A spin glass with local fields on the honeycomb lattice, repeating every 18 sites

The infinite honeycomb lattice consists of the integer points (x, y) with x − y not divisible by 3, with metric R² = x² + xy + y². Spins σ = ±1 have H = −Σ J σσ′ − Σ η σ, with bonds on the pairs at R² = 1. The couplings have periods (3,3) and (−3,6). A cell's sites are a (1,0), b (0,1), c (2,1), d (0,2), e (1,2), f (3,2), g (−1,3), h (1,3), i (2,3), j (−1,4), k (0,4), l (2,4), m (−2,5), n (0,5), o (1,5), p (−1,6), q (1,6), r (0,7). Two letters name a bond, which may cross into the next cell. Unless listed, J = 1 and η = 0.

Sample 1: J = −1 on ab, am, bl, ce, cp, cr, dg, fm, il; η = −1 on h, n; η = 1 on f, j; η = −2 on i, o.
Sample 2: J = −1 on eh, gj, hi; η = −1 on e, r; η = 1 on q; η = −2 on n; η = 2 on g, j, k.
Sample 3: J = −1 on bd, gq, hk, no; η = −1 on g, i, q, r; η = 1 on f, j, o; η = −2 on a, h.
Sample 4: J = −1 on ab, eh, il, kn; η = −1 on b, h, p; η = 1 on n, o; η = −2 on d, k; η = 2 on e, g, r.

Bound each sample's ground-state energy per cell, E₀, over all configurations of the infinite lattice.

Per cell, E = −S + 2W, where S is the sum of the strengths |J| and |η|, and W is that sum over the broken (positive) terms. A loop with a negative product of J, or a path [a…b] with a negative product of J and its two end fields, must break one of these terms. If such loops and paths are weighted so that those through each term add to at most its strength, their total weight is at most W. Those tried here repeat no letter, paths have at most 6 terms, and loops must close in the infinite lattice.

Sample 1 has S = 35. Its shortest candidate has 3 terms ([fi]), and the best weights give W ≥ 1. Breaking fi in every cell would pay for it, but gives [fmj] no break. Allowing up to 4, 5, 6 terms (6, 12, 25 candidates) gives 3, 3, 5.
The certificate puts weight 1 on [fi], [hkj], [ilo], abdecp, fmjgqr. So E₀ ≥ −35 + 2·5 = −25.
Setting σ = +1 only on b, c, d, j, m breaks de, gj, il, jk, f (a single letter is a field), so W = 5 and E₀ = −25. The shortest loops and paths proved 20% of W. A ground state can break terms with spare strength only at zero density, and here these are am, bl, cr, dg, eh, hi, kn, no, np, oq, n, o.

Sample 2 has S = 38. Its shortest candidates have 3 terms ([gj], [kn], [qr]), and the best weights give W ≥ 3. Breaking gj, kn, qr in every cell would pay for these, but gives [edg] no break. Allowing up to 4, 5 terms (9, 15 candidates) gives 4, 5.
The certificate puts weight 1 on [gj], [kn], [edg], [noq], [jmfr]. So E₀ ≥ −38 + 2·5 = −28.
Setting σ = +1 only on h, j, k breaks jm, kn, g, q, so W = 5 and E₀ = −28. The shortest loops and paths proved 60% of W. Strength is spare on ab, am, ap, bd, bl, ce, cp, cr, eh, fi, gq, hi, hk, il, jk, lo, np, qr, k.

Sample 3 has S = 38. Its shortest candidates have 3 terms ([fi], [fr], [gj], [gq], [oq]), and the best weights give W ≥ 3. Breaking oq, f, g in every cell would pay for these, but gives [amj] no break. Allowing up to 4, 5, 6 terms (12, 22, 49 candidates) gives 4, 4, 6.
The certificate puts weight 1 on [fr], [gq], [amj], [ilo], cpnoqr, [abdeh]. So E₀ ≥ −38 + 2·6 = −26.
Setting σ = +1 only on d, g, j, k, n breaks de, jm, np, f, g, o, so W = 6 and E₀ = −26. The shortest loops and paths proved 50% of W. Strength is spare on ap, bl, ce, dg, fi, fm, gj, hi, hk, jk, kn, h.

Sample 4 has S = 42. Its shortest candidates have 3 terms ([de], [dg], [np]), and the best weights give W ≥ 3. Breaking de, dg, np in every cell would pay for these, but gives [bap] no break. Allowing up to 4, 5 terms (13, 27 candidates) gives 5, 6.
The certificate puts weight 1 on [dg], [de], [np], [blo], [gjk], [hifr]. So E₀ ≥ −42 + 2·6 = −30.
Setting σ = −1 only on b, d, h, i, k breaks bl, de, dg, fi, jk, p, so W = 6 and E₀ = −30. The shortest loops and paths proved 50% of W. Strength is spare on ab, am, ap, bd, ce, cp, cr, eh, fm, gq, hk, il, jm, kn, no, oq, qr, e, k, r.

All this took 0.09 s.